Exactly solvable pieces for the spin-1/2 Heisenberg model on the checkerboard lattice, J = (1, 1/4)

Spins 1/2 sit on the infinite checkerboard lattice (a square lattice with both diagonals in every other square). Its 2D cell has two sites (A1, A2), and A2(1,0) is A2 shifted by (1,0) cells. Each cell's six bonds form two symmetry classes:
class 1, J₁ = 1: A1–A2, A1–A2(1,0), A1–A2(0,1), A1–A2(1,1) (making a connected net)
class 2, J₂ = 1/4: A1–A1(0,1), A2–A2(1,0) (making chains)
H = Σ J Sᵢ·Sⱼ counts each bond once, with ħ = 1. Bound the ground-state energy per site, e.

Decimal bounds are rounded outwards (lower ones down, upper ones up). Gaps and percentages come from the printed numbers.

Let cₖ be the mean of ⟨S·S⟩ over class k. The classes have 2 and 1 bonds per site, so e = 2c₁ + (1/4)c₂. An operator inequality on a small piece, averaged over its symmetry copies, constrains c₁ and c₂ in any state. Minimizing e under such constraints gives a lower bound. A piece's sites are numbered as listed, and a sum of spins shares its letter with its quantum number.

Single bonds allow −3/4 ≤ c₁, c₂ ≤ 1/4, so e ≥ −27/16, with the optimum c = (−3/4, −3/4).

Stars.
(a) On the four-arm star {A1, A2, A2(1,0), A2(0,1), A2(1,1)}, K = S₂+S₃+S₄+S₅ and T = S₁+K give S₁·K = (1/2)T(T+1) − (1/2)K(K+1) − 3/8, with minimum −3/2 at (K, T) = (2, 3/2) (next −1 at (1, 1/2), then 0 at (0, 1/2)). Its four bonds of class 1 give 4c₁ ≥ −3/2, which the last optimum's −3 violates.
(b) On the six-arm star {A1, A2, A1(0,1), A1(0,−1), A2(1,0), A2(0,1), A2(1,1)}, K = S₂+…+S₇ and T = S₁+K give S₁·K = (1/2)T(T+1) − (1/2)K(K+1) − 3/8, with minimum −2 at (K, T) = (3, 5/2) (next −3/2 at (2, 3/2), then −1 at (1, 1/2)). Its bonds 1–2, 1–5, 1–6, 1–7 (class 1) and 1–3, 1–4 (class 2) give 4c₁ + 2c₂ ≥ −2, which the last optimum's −9/2 violates.
By (a) and (b), e = (3/8)(4c₁) + (1/8)(4c₁ + 2c₂) ≥ −9/16 − 1/4 = −13/16, now at c = (−3/8, −1/4).

Simplices.
(c) On the triangle {A1, A2, A1(0,−1)}, T = S₁+S₂+S₃ gives S₁·S₂ + S₁·S₃ + S₂·S₃ = (1/2)T(T+1) − 9/8, with minimum −3/4 at T = 1/2 (next 3/4 at 3/2). Its bonds 1–2, 2–3 (class 1) and 1–3 (class 2) give 2c₁ + c₂ ≥ −3/4, which the last optimum's −1 violates.
By (a) and (c), e = (3/8)(4c₁) + (1/4)(2c₁ + c₂) ≥ −9/16 − 3/16 = −3/4, now at c = (−3/8, 0).

Complete multipartite pieces.
(d) On the square {A1, A2, A1(0,−1), A2(1,0)} (opposite corners first), K = S₁+S₂, L = S₃+S₄ and T = K+L give K·L = (1/2)T(T+1) − (1/2)L(L+1) − (1/2)K(K+1), with minimum −2 at (K, L, T) = (1, 1, 0) (next −1 at (1, 1, 1)). Its bonds 1–4, 2–3 (class 1) and 1–3, 2–4 (class 2) give 2c₁ + 2c₂ ≥ −2, which the last optimum's −3/4 satisfies.
They gain nothing, as c = (−3/8, 0) still satisfies both inequalities kept for these pieces. The other is 4c₁ ≥ −2, from equal weights on the square {A1, A1(1,0), A2(1,0), A2(1,1)} (opposite corners first).

Pieces with weighted inner bonds.
(e) On the bow tie {A1, A2, A2(1,0), A2(0,1), A2(1,1)}, K = S₂+S₃, L = S₄+S₅, M = K+L and T = S₁+M give 2S₁·M + S₄·S₅ + S₂·S₃ = T(T+1) − M(M+1) + (1/2)L(L+1) + (1/2)K(K+1) − 9/4, with minimum −5/2 at (K, L, M, T) = (0, 1, 1, 1/2) and (1, 1, 2, 3/2) (next −3/2 at (0, 0, 0, 1/2) and (1, 1, 1, 1/2)), up to swapping like groups of sites. Its bonds 1–2, 1–3, 1–4, 1–5 (class 1) and 2–3, 4–5 (class 2), counted with their weights, give 8c₁ + 2c₂ ≥ −5/2, which the last optimum's −3 violates.
By (a) and (e), e = (1/4)(4c₁) + (1/8)(8c₁ + 2c₂) ≥ −3/8 − 5/16 = −11/16, now at c = (−3/8, 1/4).

Trial states give upper bounds.
Put A2 down and A1 up in every cell. Then 4 of 4 and 0 of 2 bonds are antiparallel, so c = (−1/4, 1/4) and e ≤ −7/16 = −0.4375.
On each antiparallel bond, with i up and j down, now apply exp(−2iθ SˣᵢSʸⱼ), and write s = sin θ, u = cos θ. These gates commute, and a partner of spin S shortens a site's mean spin by u^(2S). Summing 2S over a site's partners gives m = 4. With g = uᵐ⁻¹, a gated bond's ⟨S·S⟩ is multiplied by gᵢgⱼ + s(gᵢ + gⱼ), and any other's by u^(2S) for each partner that its ends don't share:
  c₁ = −(1/4)u⁶ − (1/2)su³
  c₂ = (1/4)u⁴
At s = 0.28, c ≈ (−0.31955, 0.21234) and e ≤ −0.5860.
Or isolate the square {A1, A1(1,0), A2(1,0), A2(1,1)}, repeated by (1,1) and (1,−1). Rotation-averaged ground states make all other bonds vanish. On {A1, A1(1,0), A2(1,0), A2(1,1)}, the levels are those of (d). So e ≤ (−2)/4 = −1/2 = −0.5.

Each row keeps the pieces above it, except in the last column. Gaps run from the exact fractions above to the −0.5860 of the gated state, relative to its magnitude.
pieces added | inequalities kept for these pieces (the strongest for each left side) | e ≥ | gap | e ≥ from these and single bonds
single bonds | 4 | −1.6875 | 188% | −1.6875
stars | 6 | −0.8125 | 39% | −0.8125
simplices | 1 | −0.7500 | 28% | −0.9375
complete multipartite pieces | 2 | −0.7500 | 28% | −1.1250
pieces with weighted inner bonds | 31 | −0.6875 | 17% | −0.6875
The last column also rests on:
  for simplices, e = (3/4)(−c₂) + (2c₁ + c₂) ≥ −3/16 − 3/4 = −15/16
  for complete multipartite pieces, e = (1/8)(2c₁ + 2c₂) + (7/16)(4c₁) ≥ −1/4 − 7/8 = −9/8
  for pieces with weighted inner bonds, e = (1/4)(−c₂) + (1/4)(8c₁ + 2c₂) ≥ −1/16 − 5/8 = −11/16
Of the inequalities kept in all rows together, 34 aren't printed above, as no bound in the table needs them.

So −0.6875 ≤ e ≤ −0.5860. The gated state leaves slack 0.2218 in (a) and 0.3683 in (e). Multiplied by 1/4 and 1/8, that is 55% and 45% of the gap of 0.1015. With e ≤ −0.5860, single bonds and the lettered inequalities force −0.375 ≤ c₁ ≤ −0.273; c₂ ≥ −0.156. Separable pairs have c₁ ≥ −1/4, so there are entangled bonds in class 1.

Varying J₂ alone also uses:
  2c₂ ≥ −1, from equal weights on the two-arm star {A1, A1(0,1), A1(0,−1)}
  16c₁ + 8c₂ ≥ −9/2, from weights 3 (1–2, 1–3, 1–4, 1–5, 1–6, 1–7) and 1 (2–3, 2–4, 3–4, 5–6, 5–7, 6–7) on the 7-site piece {A1, A2, A1(0,−1), A2(1,0), A1(0,1), A2(0,1), A2(1,1)}
The bound is then a broken line:
J₂ | optimal c | e ≥
0 to 1/2 | (−3/8, 1/4) | −3/4 + (1/4)J₂
1/2 to 1 | (−11/32, 1/8) | −11/16 + (1/8)J₂
1 to 2 | (−1/32, −1/2) | −1/16 − (1/2)J₂